Proving Temple's hypothesis for ¹A₁, ³T₂ and ¹T₂ in He₄⁶⁺ (regular tetrahedron, R = 1.25 bohr)

Two electrons move in the continuum around fixed nuclei: He(1), He(2), He(3) and He(4) form a regular tetrahedron of edge R, where R = 1.25. In atomic units Ĥ = h₁ + h₂ + 1/r₁₂, with h = −∇²/2 − 2/r_He(1) − 2/r_He(2) − 2/r_He(3) − 2/r_He(4). Energies omit the nuclear repulsion, 6·4/1.25 = 19.2. The point group is Td, with He(1) at (0.44, 0.44, 0.44), He(2) at (−0.44, −0.44, 0.44), He(3) at (0.44, −0.44, −0.44) and He(4) at (−0.44, 0.44, −0.44). In each of the sectors ¹A₁ (totally symmetric), ³T₂ (transforming like z) and ¹T₂, the levels are E₀ ≤ E₁ ≤ …, with each multiplet counted once. How much repulsion must a bound on E₁ keep for Temple's inequality to bound E₀?

Bounds are rounded outwards (lower ones and ρ down, upper ones up). Gaps and widths come from the printed numbers, and the gaps are rounded up.

For a normalized ψ of K symmetrized correlated Gaussians, λ = ⟨Ĥ⟩ is an upper bound and r = (Ĥ − λ)ψ is the residual. If λ < ρ ≤ E₁, then (Ĥ − E₀)(Ĥ − ρ) ≥ 0, which gives Temple's E₀ ≥ λ − ‖r‖²/(ρ − λ). Even with half its kinetic energy, h is certified to stay above −9.9. So with T the electrons' kinetic energy and any s > 0, Ĥ + c ≥ (T + s)/2 for c = 19.8 + s/2. Dividing the product by Ĥ + c discounts the residual's short wavelengths, and gives the weighted bound E₀ ≥ λ − μ(ρ + c)/(ρ − λ) for a certified μ ≥ 2⟨r|(T + s)⁻¹|r⟩. Both norms are rounded up far enough to cover the rounding of λ.

The states of h below −1.54 are counted by the eigenvalues above 1 of its Birman–Schwinger kernel. Expanding that in 2024 Sturmians, with a bound on the rest, shows that eigenvalue number 30 is at most 0.955, so there are only 29: 4×a₁ + 6×t₂ + 2×e + t₁. Gaussian orbitals |i⟩ approximate those, and 2×a₁ + 2×t₂ + e more, marked °, allow for correlation. Bounds on their residuals prove h ≥ Σ eᵢ|i⟩⟨i| − 1.54(1 − P), where P projects on all 39. These are the main ones used below, with their radius about the centre of charge and their e:

orbital | √⟨r²⟩ | e
1a₁ | 0.808 | −7.970
1t₂ | 1.03 | −5.858
2a₁ | 1.69 | −3.680
2t₂ | 1.50 | −3.473
3t₂ | 2.2 | −2.744
3a₁ | 2.5 | −2.160
4t₂ | 2.6 | −2.011
5t₂ | 2.8 | −1.911
5a₁° | 2.1 | −1.152
7t₂° | 2.1 | −0.870
8t₂° | 2.2 | −0.465

Without repulsion a configuration has its bare energy, the sum of its e. A state with an electron outside P is only known to lie above −7.970 − 1.54 = −9.510, a ceiling on every bound from these orbitals. Bazley's projection restores part of the repulsion: by Cauchy–Schwarz, 1/r₁₂ is at least the operator that is (Q r₁₂ Q)⁻¹ on a set Q of configurations and 0 elsewhere, so that replacement lowers every level. A bound is set either by an eigenvalue of the matrix inside Q or by something left outside. Q starts from the lowest two configurations. Each later step adds the lowest one outside if that holds the bound down, and otherwise the one that gains most at that step. The first few give a certificate: with their bare energies D on a diagonal and a rounded matrix M ≥ Q r₁₂ Q, completing squares in D + M⁻¹ − x leaves as many negative ones as there are eigenvalues below x. That is done with the exact M⁻¹ and shown rounded, without terms under 0.0005, and rounding M and x can leave it a little below the table's row for the same configurations. The conclusions use each table's last row, and not these short certificates. Each table also shows how far below λ the two bounds on E₀ fall with that ρ, rounded up.

¹A₁ has 6·7/2 (a₁⊗a₁) + 8·9/2 (t₂⊗t₂) + 3·4/2 (e⊗e) + 1·2/2 (t₁⊗t₁) = 64 configurations. With K = 64 (73 s), λ = −14.8018875, ‖r‖² = 0.214, s = 5, c = 22.3 and μ = 9.95×10⁻⁶.

added to Q | its bare energy | ρ set by | ρ | ρ − λ | Temple gap | weighted gap
nothing |  | (1t₂)² | −11.716 | 3.0858875 | 0.0694 | 0.0000342
(1a₁)² | −7.970 − 7.970 = −15.940 | (1t₂)² | −11.716 | 3.0858875 | 0.0694 | 0.0000342
(1t₂)² | −5.858 − 5.858 = −11.716 | 1a₁ 2a₁ | −11.650 | 3.1518875 | 0.0679 | 0.0000337
1a₁ 2a₁ | −7.970 − 3.680 = −11.650 | Q's matrix | −11.048 | 3.7538875 | 0.0571 | 0.0000299
1t₂ 3t₂ | −5.858 − 2.744 = −8.602 | Q's matrix | −11.026 | 3.7758875 | 0.0567 | 0.0000298
1a₁ 3a₁ | −7.970 − 2.160 = −10.130 | Q's matrix | −11.012 | 3.7898875 | 0.0565 | 0.0000297
1a₁ 5a₁° | −7.970 − 1.152 = −9.122 | Q's matrix | −10.997 | 3.8048875 | 0.0563 | 0.0000296
all 64 |  | Q's matrix | −10.932 | 3.8698875 | 0.0553 | 0.0000293

Dropping the repulsion already gives ρ > λ. For the first three, with x = −11.05:

rows of M | rows of M⁻¹, to four decimals | diagonal of D + M⁻¹ − x
1.054  −0.300  −0.267 | 1.0518  0.2431  0.1336 | −3.8382
−0.300  1.181  0.213 | 0.2431  0.9223  −0.0768 | 0.2563
−0.267  0.213  1.714 | 0.1336  −0.0768  0.6138 | 0.0138

The quadratic form is about −3.838(v₁ − 0.063v₂ − 0.035v₃)² + 0.272(v₂ − 0.251v₃)² + 0.0013v₃². Outside Q nothing is below 1a₁ 3a₁ at −10.130, so E₁ ≥ −11.05, against the table's −11.048.

³T₂ has 6·8 (a₁⊗t₂) + 8·7/2 (t₂⊗t₂) + 8·3 (t₂⊗e) + 8·1 (t₂⊗t₁) + 3·1 (e⊗t₁) = 111 configurations. With K = 128 (96 s), λ = −13.0295916, ‖r‖² = 0.119, s = 5, c = 22.3 and μ = 8.77×10⁻⁶.

added to Q | its bare energy | ρ set by | ρ | ρ − λ | Temple gap | weighted gap
nothing |  | 1a₁ 2t₂ | −11.443 | 1.5865916 | 0.0751 | 0.0000601
1a₁ 1t₂ | −7.970 − 5.858 = −13.828 | 1a₁ 2t₂ | −11.443 | 1.5865916 | 0.0751 | 0.0000601
1a₁ 2t₂ | −7.970 − 3.473 = −11.443 | Q's matrix | −10.821 | 2.2085916 | 0.0539 | 0.0000456
1a₁ 5t₂ | −7.970 − 1.911 = −9.881 | Q's matrix | −10.812 | 2.2175916 | 0.0537 | 0.0000455
1a₁ 7t₂° | −7.970 − 0.870 = −8.840 | Q's matrix | −10.803 | 2.2265916 | 0.0535 | 0.0000453
1a₁ 4t₂ | −7.970 − 2.011 = −9.981 | Q's matrix | −10.795 | 2.2345916 | 0.0533 | 0.0000452
2a₁ 2t₂ | −3.680 − 3.473 = −7.153 | Q's matrix | −10.791 | 2.2385916 | 0.0532 | 0.0000451
all 111 |  | Q's matrix | −10.769 | 2.2605916 | 0.0527 | 0.0000448

Dropping the repulsion already gives ρ > λ. For the first three, with x = −10.812:

rows of M | rows of M⁻¹, to four decimals | diagonal of D + M⁻¹ − x
1.391  −0.049  −0.025 | 0.7199  0.0236  0.0090 | −2.2961
−0.049  1.608  −0.295 | 0.0236  0.6351  0.0679 | 0.0041
−0.025  −0.295  2.767 | 0.0090  0.0679  0.3687 | 1.2997

The quadratic form is about −2.296(v₁ − 0.010v₂ − 0.004v₃)² + 1.300(v₃ + 0.052v₂)² + 0.0008v₂². Outside Q nothing is below 1a₁ 3t₂ at −10.714, so E₁ ≥ −10.812.

¹T₂ has 6·8 (a₁⊗t₂) + 8·9/2 (t₂⊗t₂) + 8·3 (t₂⊗e) + 8·1 (t₂⊗t₁) + 3·1 (e⊗t₁) + 1·2/2 (t₁⊗t₁) = 120 configurations. With K = 128 (96 s), λ = −12.672802, ‖r‖² = 0.242, s = 5, c = 22.3 and μ = 2.56×10⁻⁵.

added to Q | its bare energy | ρ set by | ρ | ρ − λ | Temple gap | weighted gap
nothing |  | (1t₂)² | −11.716 | 0.956802 | 0.253 | 0.000284
1a₁ 1t₂ | −7.970 − 5.858 = −13.828 | (1t₂)² | −11.716 | 0.956802 | 0.253 | 0.000284
(1t₂)² | −5.858 − 5.858 = −11.716 | 1a₁ 2t₂ | −11.443 | 1.229802 | 0.197 | 0.000227
1a₁ 2t₂ | −7.970 − 3.473 = −11.443 | Q's matrix | −10.965 | 1.707802 | 0.142 | 0.000170
1t₂ 2t₂ | −5.858 − 3.473 = −9.331 | Q's matrix | −10.952 | 1.720802 | 0.141 | 0.000169
1t₂ 3t₂ | −5.858 − 2.744 = −8.602 | Q's matrix | −10.942 | 1.730802 | 0.140 | 0.000168
1t₂ 8t₂° | −5.858 − 0.465 = −6.323 | Q's matrix | −10.938 | 1.734802 | 0.140 | 0.000168
all 120 |  | Q's matrix | −10.902 | 1.770802 | 0.137 | 0.000165

Dropping the repulsion already gives ρ > λ. For the first three, with x = −10.965:

rows of M | rows of M⁻¹, to four decimals | diagonal of D + M⁻¹ − x
1.044  −0.220  −0.009 | 0.9956  0.1779  0.0337 | −1.8674
−0.220  1.278  −0.248 | 0.1779  0.8389  0.1331 | 0.0879
−0.009  −0.248  1.575 | 0.0337  0.1331  0.6561 | 0.1781

The quadratic form is about −1.867(v₁ − 0.095v₂ − 0.018v₃)² + 0.179(v₃ + 0.763v₂)² + 0.0009v₂². Outside Q nothing is below 1a₁ 3t₂ at −10.714, so E₁ ≥ −10.965.

Below, E₀ is enclosed by λ and the smallest gap. Separate Ritz calculations bound E₁ from above. The width of E₀'s enclosure is given relative to the ionization energy (the ion's ground energy, from a separate trial function, less this level's upper bound: −7.969 + 14.801 = 6.832 for ¹A₁, −7.969 + 13.029 = 5.060 for ³T₂, −7.969 + 12.672 = 4.703 for ¹T₂).

sector | leading configurations of E₀ → E₁ (uncertified) | E₀ | width | E₁ | E₁ − E₀
¹A₁ | (1a₁)² (98%) → 1a₁ 2a₁ (95%) | [−14.8019168, −14.8018875] | 0.00043% | [−10.932, −10.896] | [3.869, 3.906]
³T₂ | 1a₁ 1t₂ (over 99%) → 1a₁ 2t₂ (98%) | [−13.0296364, −13.0295916] | 0.00089% | [−10.769, −10.743] | [2.260, 2.287]
¹T₂ | 1a₁ 1t₂ (96%) → 1a₁ 2t₂ (50%) | [−12.672967, −12.672802] | 0.0035% | [−10.902, −10.877] | [1.770, 1.796]

The second Ritz value of ψ's Gaussians, −10.848 in ¹A₁, −10.546 in ³T₂ and −10.782 in ¹T₂, is above E₁ and would be a false ρ. The lowest triplet is ³T₂, as the same methods give ³A₁ ≥ −11.028, ³T₁ ≥ −10.961, ³E ≥ −10.539 and at least −9.510 in every other sector.